Two qubits with XY exchange, and one mode with transverse coupling

With Pauli matrices X, Y, Z and an untruncated oscillator a, in units of a's quantum,
H = Z₁ + Z₂ + 0.5(X₁X₂ + Y₁Y₂) + a†a + 0.5(X₁ + X₂)(a + a†).
Bound the ground energy E from below, by sums of squares and by constraints on the ground state's moments.

Bounds are rounded outwards (lower ones down, upper ones up). Gaps and percentages come from the printed numbers, unless stated otherwise.

H is real and commutes with Z₁Z₂(−1)^(a†a) and the relabelling (2 → 1, 1 → 2). A Ritz state with up to 8 quanta gives E ≤ −2.15286516, which is S ≈ 0.153 below the uncoupled level at −2.000. Dropping the square A†A with A = 0.5(X₁ + X₂) + a leaves −0.5 + Z₁ + Z₂ + 0.5Y₁Y₂, so E ≥ −2.5616, a gap of 2.7 S.

Any other squares A†A may be dropped too, if what remains acts on the qubits alone. Letting A combine a, a† and qubit operators of the same symmetry gives −2.1566, closing 99% of that gap. Further terms in A, the best pair first, with the runners-up in brackets:
X₁X₂a and X₁X₂a†: −2.15328, 99.9% closed (in their place, the pair with Z₁Z₂a would reach about −2.15371 and that with Y₁Y₂a −2.15419).

Pruned and rounded, such a certificate is H = R + Σ Qᵢⱼvᵢ†vⱼ, with Q positive semidefinite and given by its lower triangle:
v = (X₁ + X₂, i(Y₁ + Y₂), a, a†),
Q = [0.394; −0.37, 0.367; 0.32, −0.194, 0.883; 0.18, −0.194, 0, 0.117].
Expanding reproduces H's terms with oscillators, here up to adjoints and relabelling:
X₁a: 0.32 + 0.18 = 0.5
a†a: 0.883 + 0.117 = 1
iY₁a: 0.194 − 0.194 = 0
What remains is R = −1.639 + 0.26(Z₁ + Z₂) − 0.288X₁X₂ − 0.234Y₁Y₂, whose lowest eigenvalue gives E ≥ −2.162. This short version closes 98% of the first gap.

Allowing every A that is linear in the oscillator is the same as minimizing ⟨H⟩ over moments of degree 2 with all ⟨A†A⟩ ≥ 0, and gives −2.152903. An eigenstate also has ⟨[H, O]⟩ = 0, which that optimum violates. For example, with shares from unrounded bounds:
[H, X₁X₂a²] = −X₁a − X₂a − 2X₁X₂a² + 2i(X₁Y₂a² + Y₁X₂a²) has the mean −0.0012. Imposed alone, it closes under 1% of what is left.
[H, X₁a] = −0.5 − 0.5X₁X₂ − X₁a + 2iY₁a − iZ₁Y₂a has the mean 2.5e-4. Imposed alone, it closes under 1% of what is left.
[H, iY₁Z₂a] = 0.5(Y₁Y₂ − Z₁Z₂) − X₂a + 2X₁Z₂a − iY₁Z₂a + Y₁Y₂a² + Y₁Y₂a†a − Z₁Z₂a² − Z₁Z₂a†a has the mean 2.6e-4. Imposed alone, it closes under 1% of what is left.
A ground state has ⟨O†[H, O]⟩ ≥ 0 as well, since O cannot lower its energy. One case limits the fourth moment:
O = a²: ⟨X₁a†²a + X₂a†²a + 2a†²a²⟩ ≤ 0.

In the table O runs over the products whose commutator fits the degree, and ⟨Oᵢ†[H, Oⱼ]⟩ is a positive matrix.
constraints | moments | lower bound | gap/S | time
degree 2: squares | 19 | −2.152903 | 2.5e-4 | 10 ms
and [H, O] | 19 | −2.152884 | 1.2e-4 | 10 ms
and O†[H, O] | 19 | −2.152884 | 1.2e-4 | 20 ms
degree 4: squares alone | 44 | −2.152903 | 2.5e-4 | 10 ms
and O†[H, O] for O = a² | 44 | −2.1528719 | 4.4e-5 | 20 ms
and [H, O] | 44 | −2.1528683 | 2.1e-5 | 20 ms
and O†[H, O] | 44 | −2.15286520* | 2.6e-7 | 50 ms
*Proved, but the solver was too inaccurate to tell whether these constraints give more.
Squares of degree 4 alone gain nothing, as their quartic terms cannot cancel. The solver's residuals are bounded with the ground state's ‖aᵏψ‖ ≤ 1, which follows from taking those powers for O. Maximizing ⟨H⟩ under the last row's constraints gives E ≤ −2.1528651 with no trial state.

With ⟨H⟩ held below the Ritz bound, the sixth row encloses these moments of the equal mixture of ground states:
moment | first row's optimum (uncertified) | proved
⟨Z₁⟩ | −0.949 | [−0.9488, −0.9487]
⟨X₁X₂⟩ | 0.124 | [0.1241, 0.1242]
⟨Y₁Y₂⟩ | −0.034 | [−0.0339, −0.0338]
⟨X₁a⟩ | −0.191 | [−0.1905, −0.1904]
⟨a²⟩ | 0.191 | [0.1904, 0.1905]
⟨a†a⟩ | 0.081 | [0.0803, 0.0804]